A moment bootstrap for the ionic t–V model on a chain with triangles, four-rings and four sites per cell at n = 1/2

Spinless fermions move on an infinite one-dimensional lattice with sites A, B, C and D in each cell. Each cell's bonds, with the far end's cell offset in brackets, are of four types:
  α: A–C, C–D
  β: A–D
  γ: B–C
  δ: B–C(1), C–B(1)
Coordination numbers are 2 for A and D, 3 for B, and 5 for C.

  H = Σ_bonds [−t T_ij + V q_i q_j] + Σ_sites ε q_i,

with T_ij = c†_i c_j + h.c. and q_i = n_i − ½. Here t = 1 and V = 2; ε = −0.25 on A and D; ε = 0.25 on B and C. There are n = 1/2 fermions per site, or 2 per cell, and e is the ground-state energy per site. Which families of operators raise the lower bound on e most?

Bounds on e are rounded outwards (lower ones down, upper ones up), and a tiny safety margin can shift even round values. Gaps and percentages come from the rounded bounds.

For any operators O_a, the matrix ⟨O_a† O_b⟩ is positive semidefinite. The expectation values (moments) of a ground state averaged over the symmetries of H obey this. So the least energy of all symmetric moments that do, and that have the given density, is a lower bound, which a sum of squares certifies. Sites are named by position, so B1 is site B of cell 1. The equations of motion
  [c(A0), H] = −0.25 c(A0) − [c(C0) + c(D0)] + 2 [q(C0) + q(D0)] c(A0),
  [c(B1), H] = −[c(C0) + c(C1) + c(C2)] + 0.25 c(B1) + 2 [q(C0) + q(C1) + q(C2)] c(B1),
  [c(C1), H] = −[c(B0) + c(A1) + c(B1) + c(D1) + c(B2)] + 0.25 c(C1) + 2 [q(B0) + q(A1) + q(B1) + q(D1) + q(B2)] c(C1)
suggest which O to try.

Positive density matrices on single bonds, kept throughout, give e ≥ −2.25001. At that optimum the amplitudes g = ⟨c†_i c_j⟩ around site C have Σg² = 5 × 0.500² ≈ 1.250, above Pauli's limit ⟨n⟩(1 − ⟨n⟩) = 0.500 × 0.500 ≈ 0.250. Operators are taken from windows: those of radius 0 to 4, counted in bonds, around the site B0 hold 1, 4, 14, 18 and 30 sites. Taking as O every c_i and c†_i in the largest window gives −1.44092. With windows of radius 0, 1, 2, 3 and 4 this bound is −2.25001, −1.93302, −1.44941, −1.44615 and −1.44092.

Upper bounds come from trial states. Uncorrelated sites, filled at random so as to minimize just the on-site terms, have energy 0.125. A Hartree–Fock state with about equal densities on equivalent sites gives e ≤ −0.99176. Matrix-product states of bond dimension 16 and 40 give e ≤ −0.99458 and −0.99477. A gap is the distance from a lower bound to −0.99477, relative to the energy 0.125 + 0.99477 = 1.11977 gained over the uncorrelated sites.

Each round now tries every remaining family and keeps the best. One-site operators fill the window of radius 3, and the others that of radius 2, which has 18 bonds. Here a pair i, j is a bond; a triple i, j, k is any three connected sites; l is two bonds from i. Adjoints are included. The 6-site ρ is the density matrix of the sites A0 B0 C0 D0 B1 C1. A ground state also has ⟨[H, O]⟩ = 0, which is tried for number-conserving O of low degree whose equation needs no new moments. Trials above a size limit were skipped. Each entry is the rise of the rounded lower bound, in percent of the distance 0.44615 from −1.44092 to the upper bound, and 0 stands for anything under 0.05.
family | new moments at first | round 1 | round 2
{n_i, c†_i c_j} | 140 | 79.0 | 0.1
c_i c_j | 32 | 56.1 | 0
q_i c_j | 244 | 96.8 | kept
q_i q_j | 37 | 54.9 | 0
c†_i c_j c_k | 1029 | 0 | not tried
q_i q_j c_k | 1240 | 94.6 | not tried
c_i c_j c_k | 195 | 54.9 | 0.1
c†_i c_l | 130 | 0 | 0
c_i c_l | 81 | 0 | 0
q_i c_l | 424 | 1.3 | 1.7
6-site ρ | 251 | 76.2 | 0.4
⟨[H, O]⟩ = 0 | 0 | no equations | 0.1
Most of what {n_i, c†_i c_j} offered in round 1 is also supplied by q_i c_j. Most of what 6-site ρ offered in round 1 is also supplied by q_i c_j.

In the ladder each row adds to those above it. The last columns are some uncertified means at one optimum. Sums and limits use their unrounded values.
added | moments | largest matrix | seconds for this solve alone | lower bound | gap | T_ij on α | q_i q_j on α | T_ij on γ | T_ij on δ | q_i q_j on δ | Σg² | Pauli's limit
bonds only | 11 | 2 | <0.1 | −2.25001 | 112% | 1.000 | −0.250 | 1.000 | 1.000 | −0.250 | 1.250 | 0.250
c_i | 57 | 30 | <0.1 | −1.44092 | 40% | 0.300 | −0.250 | 0.334 | 0.509 | −0.250 | 0.203 | 0.250
q_i c_j | 301 | 66 | 0.3 | −1.00916 | 1.3% | 0.301 | −0.016 | 0.301 | 0.386 | −0.164 | 0.143 | 0.200
q_i c_l | 927 | 122 | 2 | −1.00172 | 0.62% | 0.310 | −0.016 | 0.284 | 0.377 | −0.162 | 0.139 | 0.181

From the bound −1.00172 after round 2, leaving out q_i c_j costs 0.43324; c_i costs 0.05509; q_i c_l costs 0.00744.

The gap 0.00695 of the best bound splits among the terms of H by the difference of their uncertified means:
term | coefficient per site | mean in the bound | in the best trial state | part of the gap
q_i on A and D | −0.125 | −0.03262 | −0.03488 | 0.00028
q_i on B | 0.0625 | 0.32852 | 0.38712 | 0.00366
q_i on C | 0.0625 | −0.26328 | −0.31736 | −0.00338
T_ij on α bonds | −0.5 | 0.31022 | 0.33350 | −0.01164
q_i q_j on α bonds | 1 | −0.01633 | −0.01721 | −0.00088
T_ij on β bonds | −0.25 | 0.93394 | 0.93024 | 0.00093
q_i q_j on β bonds | 0.5 | −0.21700 | −0.21512 | 0.00094
T_ij on γ bonds | −0.25 | 0.28356 | 0.29066 | −0.00178
q_i q_j on γ bonds | 0.5 | −0.14956 | −0.15066 | −0.00055
T_ij on δ bonds | −0.5 | 0.37682 | 0.34641 | 0.01521
q_i q_j on δ bonds | 1 | −0.16237 | −0.15822 | 0.00415
These approximate parts add up to 0.00694.

Result: −1.00172 ≤ e ≤ −0.99477, a gap of 0.62%.